Error bounds on the occupation of π₄ in 1H-1,2,3-triazole

1H-1,2,3-Triazole, C₂H₃N₃, is the planar ring NH–N–N–CH–CH, numbered 1 to 5 in that order. The ring atoms lie on a circle in the yz plane, with z pointing from its centre to N1 and numbers increasing from +z towards +y, and outside bonds are radial. It has N1–N2 = 1.34, N2–N3 = 1.29, N3–C4 = 1.36, C4–C5 = 1.38, C5–N1 = 1.35, N–H = 1.01 and C–H = 1.09 Å. Ĥ is the Coulomb Hamiltonian of 6 π electrons (30 more are frozen) in 5 orbitals: π₁² π₂² π₃² of Hartree–Fock (RHF) in cc-pVDZ, and the 2 virtual π combinations closest to the STO-3G space. Its rounded integrals define a finite-basis problem, not the continuum one. Energies are in mEh, with totals counted from E(RHF) = −240.786 Eh. The Fock levels are π₁ −641 (38% on N1), π₂ −422 (41% on N3), π₃ −357 (36% on C4), π₄ 228 (37% on N2) and π₅ 318 (45% on C4). Percentages are uncertified weights of orbitals on atoms and, below, of vectors in excitations i → a of the RHF determinant (only the largest are listed).

ψ is the lowest of 50 ¹A′ states (in Cs), and A is the occupation of π₄, the number of electrons in that orbital. Operators are projected on these states. Enclose ⟨A⟩ in ψ from the means E, a and standard deviations σ, Δ of Ĥ, A in trial states φ: the normalized Møller–Plesset wavefunctions through a given order. A sharp floor under the second level may be used. Bounds are rounded outwards. Widths are taken from the printed bounds; other table entries, intermediate steps and diagnostics use unrounded values.

As an exception, ratios quoted in the text come from the printed numbers. Bounds on sin θ are rounded up, and the worst-case cos θ down.

The one-electron matrix of A has the rounded eigenvalues 0 (×4), 1. Filling the unrounded ones from either end with 3 pairs gives A₋ = 0 ≤ A ≤ A₊ = 2. The determinant is an eigenstate of A, with Δ = 0, and its σ² = 222² is 16% π₂² → π₄², 15% π₃² → π₅² and 13% π₂ π₃ → π₄ π₅. The second ¹A′ level (35% π₃ → π₄), rounded down, is β = 249. A verified Cholesky factorization of Ĥ − β plus a rank-one term proves that only ψ lies below it (this step needs the whole matrix, and is not timed below).

Write ψ = φ cos θ + χ sin θ, with χ ⊥ φ. Any admixture of levels above β adds to the spread of φ's energy, so (Temple, Eckart) tan θ ≤ σ/(β − E), which for order 1 is 89.81/(249 + 46.8): at worst, sin θ = 0.2906 and cos θ = 0.9568. If B ⪰ 0 has mean b in φ, Cauchy–Schwarz gives ⟨B⟩ ≥ ⟨ψ|B|φ⟩²/b ≥ (b cos θ − Δ sin θ)²/b for a positive bracket (Weinhold). Here a = 0.030 and Δ = 0.2296. For B = A the bracket is 0.030×0.9568 − 0.2296×0.2906 = −0.038, which adds nothing to A₋. For B = 2 − A the bracket is 1.970×0.9568 − 0.2296×0.2906 = 1.818, so ⟨A⟩ ≤ 2 − 1.818²/1.970 ≈ 0.33.

The same steps for each trial state, with the milliseconds taken to find it, give:
φ | dimension | ms | E | σ | a | Δ | sin θ ≤ | lower | upper
RHF | 1 | <0.1 | 0.0 | 222 | 0.000 | 0 | 0.666 | A₋ | 0.89
order 1 | 28 | <0.1 | −46.8 | 89.8 | 0.030 | 0.230 | 0.291 | A₋ | 0.33
order 2 | 50 | <0.1 | −54.6 | 41.2 | 0.056 | 0.308 | 0.135 | A₋ | 0.18
order 3 | 50 | 0.1 | −56.2 | 19.6 | 0.069 | 0.340 | 0.0643 | 0.032 | 0.121
order 4 | 50 | 0.1 | −56.5 | 9.50 | 0.075 | 0.354 | 0.0311 | 0.054 | 0.100
order 6 | 50 | 0.2 | −56.6 | 2.25 | 0.079 | 0.362 | 0.00738 | 0.073 | 0.085
order 8 | 50 | 0.2 | −56.6 | 0.519 | 0.0795 | 0.363 | 0.00170 | 0.0783 | 0.0808

The width at order 8 is 3.1% of 0.0797, the distance from RHF's 0 to the uncertified true 0.0797.

Diagonalization (uncertified) gives E₀ = −56.64 and ⟨A⟩ = 0.07966, and locates the slack. For some of the trial states, the table compares the bound on sin θ that an exact E₀ would allow with the true value, and then shows what the error χ is made of and how much it changes ⟨A⟩:
φ | E − E₀ | Eckart's √((E − E₀)/(β − E₀)) | true sin θ | χ | cosine of χ and (A − a)φ | linear term, sin 2θ ⟨χ, Aφ⟩ | ⟨A⟩ − a
order 1 | 9.8 | 0.18 | 0.11 | 90% doubles | 0.67 | 0.034 | 0.050
order 2 | 2.1 | 0.082 | 0.053 | 81% doubles | 0.63 | 0.021 | 0.024
order 3 | 0.46 | 0.039 | 0.025 | 72% doubles | 0.57 | 0.0098 | 0.011
order 4 | 0.11 | 0.019 | 0.013 | 65% doubles | 0.48 | 0.0043 | 0.0044
order 6 | 0.0060 | 0.0045 | 0.0031 | 53% doubles | 0.32 | 0.00071 | 0.00072

At order 2, the bound on sin θ is 2.5 times the truth: it allows for an error only 306 above E₀, while the root-mean-square excitation is 783.

With order 8's sin θ ≤ 0.00170, other observables are bounded too:
observable | range | RHF | a | Δ | lower | upper
kinetic energy, ½Σp² over the 6 active electrons (in Eh) | [8.05, 13.48] | 8.3334 | 8.4850 | 0.749 | 8.4824 | 8.4876
dipole moment μ_z, Σqz over all charges q, about the centre of nuclear charge (in D) | [−12.4, 19.7] | 2.679 | 2.619 | 4.65 | 2.602 | 2.635